Bosons with attraction between neighbours on the triangular tube at filling 1

Each site of the infinite triangular tube (three legs, joined by a triangle of rungs at every step) holds any number of bosons, n = b†b. A site has 2 leg bonds and 2 rung bonds.
H = −Σ_leg K_ij − Σ_rung K_ij − (1/8) Σ_leg n_i n_j − (1/8) Σ_rung n_i n_j + Σ u_i, with K_ij = b_i†b_j + h.c. and u = (3/2)n(n − 1).
Bound e, the lowest energy per site at mean density ⟨n⟩ = 1.

Bounds and percentage ranges are rounded outwards (lower ends down, upper ends up). Gaps and other percentages come from the printed numbers.

Anderson's bound writes H as a sum of overlapping cluster Hamiltonians h, each at least its lowest level. A chemical potential handles the density: replacing u by v = u + 2n shifts e by 2. Each h conserves N = Σ n, so small N can be diagonalized (levels at or near the minimum are rounded down, to certified floors). For the tail of large N, h is bounded by a sum of one-site floors, since ±K_ij ≤ n_i + n_j, and 2n_i n_j ≤ n_i² + n_j².
A leg bond has h = −K₁₂ − (1/8)n₁n₂ + ¼(v₁ + v₂). On |1, 1⟩, |2, 0⟩ (symmetrized) it is [7/8, −2; −2, 7/4]. For N = 0…4 the lowest levels are 0, −0.5, −0.7348, −0.678, −0.323. For whole n the floor is 0.3125n² − 0.875n ≥ 0.7n − 1.9125 on each end, so h ≥ 0.7N − 3.825, which is at least −0.325 from N = 5 on.
A rung bond has the same h as a leg bond.
So e ≥ −2 − 0.7348 − 0.7348 ≥ −3.470.

For the star of bonds around a site, let h be 0.58u + 1.01n at the centre, plus the mean of 0.21u + 0.67n − K − 0.125n n_centre over its 2 leg neighbours, plus the mean of 0.21u + 0.67n − K − 0.125n n_centre over its 2 rung neighbours. For N = 0…8 the lowest levels are 0, −0.383, −0.633, −0.789, −0.865, −0.8661, −0.795, −0.652, −0.439, and none is below −0.156 from there to N = 11. For whole n the floor is 0.745n² − 1.86n ≥ 0.3n − 1.415 on the centre, 0.12625n² − 0.3225n ≥ 0.3n − 0.74 on each of 2 tips and 0.12625n² − 0.3225n ≥ 0.3n − 0.74 on each of 2 tips, so h ≥ 0.3N − 4.375, which is at least −0.775 from N = 12 on. The stars add up to H with u replaced by u + 2.35n, so e ≥ −2.35 − 0.8661 ≥ −3.217.

Trial states bound e from above. The best Gutzwiller product of one-site states that was found has probabilities P(0), P(1), … ≈ 0.282, 0.476, 0.205, 0.034, 0.003, <0.001, … with |⟨b⟩| = 0.97. From its unrounded amplitudes, on-site energy 0.976, neighbours' interaction −0.25 and hopping −3.793 give e ≤ −3.067. Products of clusters of 2 sites, holding 1/2 of the leg bonds, give −3.072. Matrix-product states of bond dimension 2, 4, 8 and 12 give −3.105, −3.113, −3.117 and −3.117.

In the table, a cluster's bonds first have equal weights within a class, each with its share of its ends. Then each u, n, K_ij and n_i n_j gets its own weight. The chemical potential is optimized for every entry. Sectors up to the listed N (lower for a row's smaller clusters) are certified one by one, on symmetric states, which hold the lowest level by Perron–Frobenius. A star's rim is the bonds among its tips. Gaps from the reweighted bounds to −3.117 are relative to T = 3.80, the size of the hopping energy in the matrix-product state.
clusters | sites | N ≤ | states in the largest sector | e ≥ (equal) | e ≥ (reweighted) | gap | seconds
bonds | 2, 2 | 24 | 13 | −3.470 | −3.470 | 9.3% | 0.1
triangles + leg bonds | 3, 2 | 8 | 10 | −3.397 | −3.380 | 6.9% | 0.05
4-rings | 4 | 10 | 76 | −3.263 | −3.263 | 3.8% | 0.04
stars | 5 | 13 | 756 | −3.219 | −3.216 | 2.6% | 0.3
stars with their rims | 5 | 13 | 756 | −3.223 | −3.216 | 2.6% | 0.3
sections 2 sites long | 6 | 15 | 1353 | −3.201 | −3.201 | 2.2% | 0.2

At the optimum the 6-site cluster has N = 6, and P(n) ≈ 0.255, 0.515, 0.205, 0.024, 0.001, <0.001, …, against 0.270, 0.493, 0.206, 0.029, 0.002, <0.001, … in the matrix-product state. Thus −3.201 ≤ e ≤ −3.117, and the Gutzwiller bound is too high by 1.3% to 3.6% of T.

With the hopping scaled by s, using reweighted sections 2 sites long:
s | e ≥ | Gutzwiller e ≤ | its largest |⟨b⟩|
1/4 | −0.548 | −0.451 | 0.80
1/2 | −1.343 | −1.233 | 0.93
3/4 | −2.254 | −2.130 | 0.96
5/4 | −4.166 | −4.023 | 0.98
3/2 | −5.140 | −4.990 | 0.99
2 | −7.104 | −6.945 | 0.99
As e is concave in s, the true hopping energy at s = 1 is at least (−7.104 + 3.117)/1 = −3.987 and at most (−3.117 + 1.343)/0.5 = −3.548.